The first gap of a non-separable three-dimensional optical lattice, without searching the zone

An atom in the infinite continuum has H = −(∂x² + 0.75∂y² + 1.5∂z²) + V, of period 2π in each coordinate, with

V = −0.5 C₁ − 0.6 C₂ − 0.6 C₃ + 0.4 C₄ − 0.5 C₅
C₁ = cos x
C₂ = cos y
C₃ = cos z
C₄ = cos 2x cos y
C₅ = cos x cos y cos z

All quantities are dimensionless, and Eₙ(k) is the nth Bloch level. Bound Δ = min E₂(k) − max E₁(k).

Bounds are rounded outwards (lower ones down, upper ones up). Percentages and bounds on Δ come from the printed numbers.

First compare with separable potentials. For factors in [−1, 1], a product falls short of 1 by at most the sum of their shortfalls, and is at most the mean of their squares. Both bounds are exact at the origin:

−1 + cos 2x + cos y ≤ C₄ ≤ 1/2 + (1/4) cos 4x + (1/4) cos 2y
−2 + cos x + cos y + cos z ≤ C₅ ≤ 1/2 + (1/6) cos 2x + (1/6) cos 2y + (1/6) cos 2z
V ≥ V₋ = −0.65 − 0.5 cos x + (19/60) cos 2x − 0.2 cos y − (1/12) cos 2y − 0.6 cos z − (1/12) cos 2z
V ≤ V₊ = 1.2 − cos x + 0.1 cos 4x − 1.1 cos y + 0.1 cos 2y − 1.1 cos z

Their bands are sums of one-dimensional bands, whose edges are periodic or antiperiodic levels. Leaving out the constants:

axis | V₋: band 1 starts above | V₋: band 2 starts above | V₊: band 1 ends below
x | −0.106 | 0.407 | −0.347
y | −0.030 | 0.284 | −0.479
z | −0.118 | 0.649 | −0.258

So E₁ ≤ 1.2 − 0.347 − 0.479 − 0.258 = 0.116 and, exciting along y, E₂ ≥ −0.65 − 0.106 + 0.284 − 0.118 = −0.59. These bounds overlap, so they don't decide whether there is a gap.

Next put walls at x, y, z = ±π. Every Bloch state is allowed by free (Neumann) walls, and every state within hard (Dirichlet) walls obeys any Bloch condition. So at all k, E₂ is at least the second free level N₂, and E₁ at most the first hard level D₁. The box's states separate by parity. Term by term V ≥ −(0.5×1 + 0.6×1 + 0.6×1 + 0.4×1 + 0.5×1) = −2.6, and subdividing the cell proves V ≥ v = −1.92.

The factor cosⁿ(x/2) vanishes on the walls, and has ⟨−∂x²⟩ = n²/(8n − 4) and ⟨cos hx⟩ = n!²/[(n − h)!(n + h)!]. The product with n = 1, 2 and 2 has kinetic energy 1/4 + 1/4 + 1/2, and ⟨C₁⟩ = 1/2, ⟨C₂⟩ = 2/3, ⟨C₃⟩ = 2/3, ⟨C₄⟩ = 0 and ⟨C₅⟩ = 2/9. So D₁ ≤ −0.161.

N₂ is the least of the second all-even free level and the other parities' lowest ones.

In large bases of sines and cosines, Ritz's method and a Schur complement, with V ≥ −1.92 on the omitted functions, give:

walls | first function | its energy | lowest level | second level
free | 1 | 0 | [−0.466, −0.465] | [0.667, 0.668]
free | sin(z/2) | 0.675 | [0.362, 0.363] | –
free | sin(y/2) | 0.4875 | [0.188, 0.189] | –
free | sin(x/2) | 0.5 | [0.13203, 0.13204] | –
free | sin(y/2) sin(z/2) | 1.1625 | [0.896, 0.897] | –
free | sin(x/2) sin(z/2) | 1.175 | [0.831, 0.832] | –
free | sin(x/2) sin(y/2) | 0.9875 | [0.746, 0.747] | –
free | sin(x/2) sin(y/2) sin(z/2) | 1.725 | [1.541, 1.542] | –
hard | cos(x/2) cos(y/2) cos(z/2) | −0.1 | [−0.23593, −0.23592] | –

So N₂ ≥ 0.13203, from the sin(x/2) level, D₁ ≤ −0.23592, and Δ ≥ 0.36795. Conversely, E₂ ≤ 0.13204 at k = (1/2, 0, 0) and E₁ ≥ −0.23593 at (1/2, 1/2, 1/2), so Δ ≤ 0.36797. Reflected in the walls, a box's states are Bloch states, and here the walls lose nothing within the precision. Smaller bases, with at least one function for each level, fall short of that upper bound on Δ as follows.

kinetic energy up to | free functions | N₂ ≥ | D₁ ≤ | Δ ≥ | relative shortfall | time
1 | 11 | −0.95 | −0.09 | −0.86 | 334% | 33 ms
2.5 | 31 | 0.04 | −0.16 | 0.20 | 46% | 0.1 s
5 | 70 | 0.130 | −0.225 | 0.355 | 3.5% | 42 ms
10 | 176 | 0.13201 | −0.23577 | 0.36778 | 0.052% | 44 ms
20 | 451 | 0.13203 | −0.23592 | 0.36795 | 0.0054% | 74 ms

Moving one pair of walls to 0 and 2π gives N₂ ≥ −0.389 and D₁ ≤ 0.347 for x; N₂ ≥ −0.436 and D₁ ≤ 0.459 for y; N₂ ≥ −0.329 and D₁ ≤ 0.528 for z. Each of these fails to separate the bands.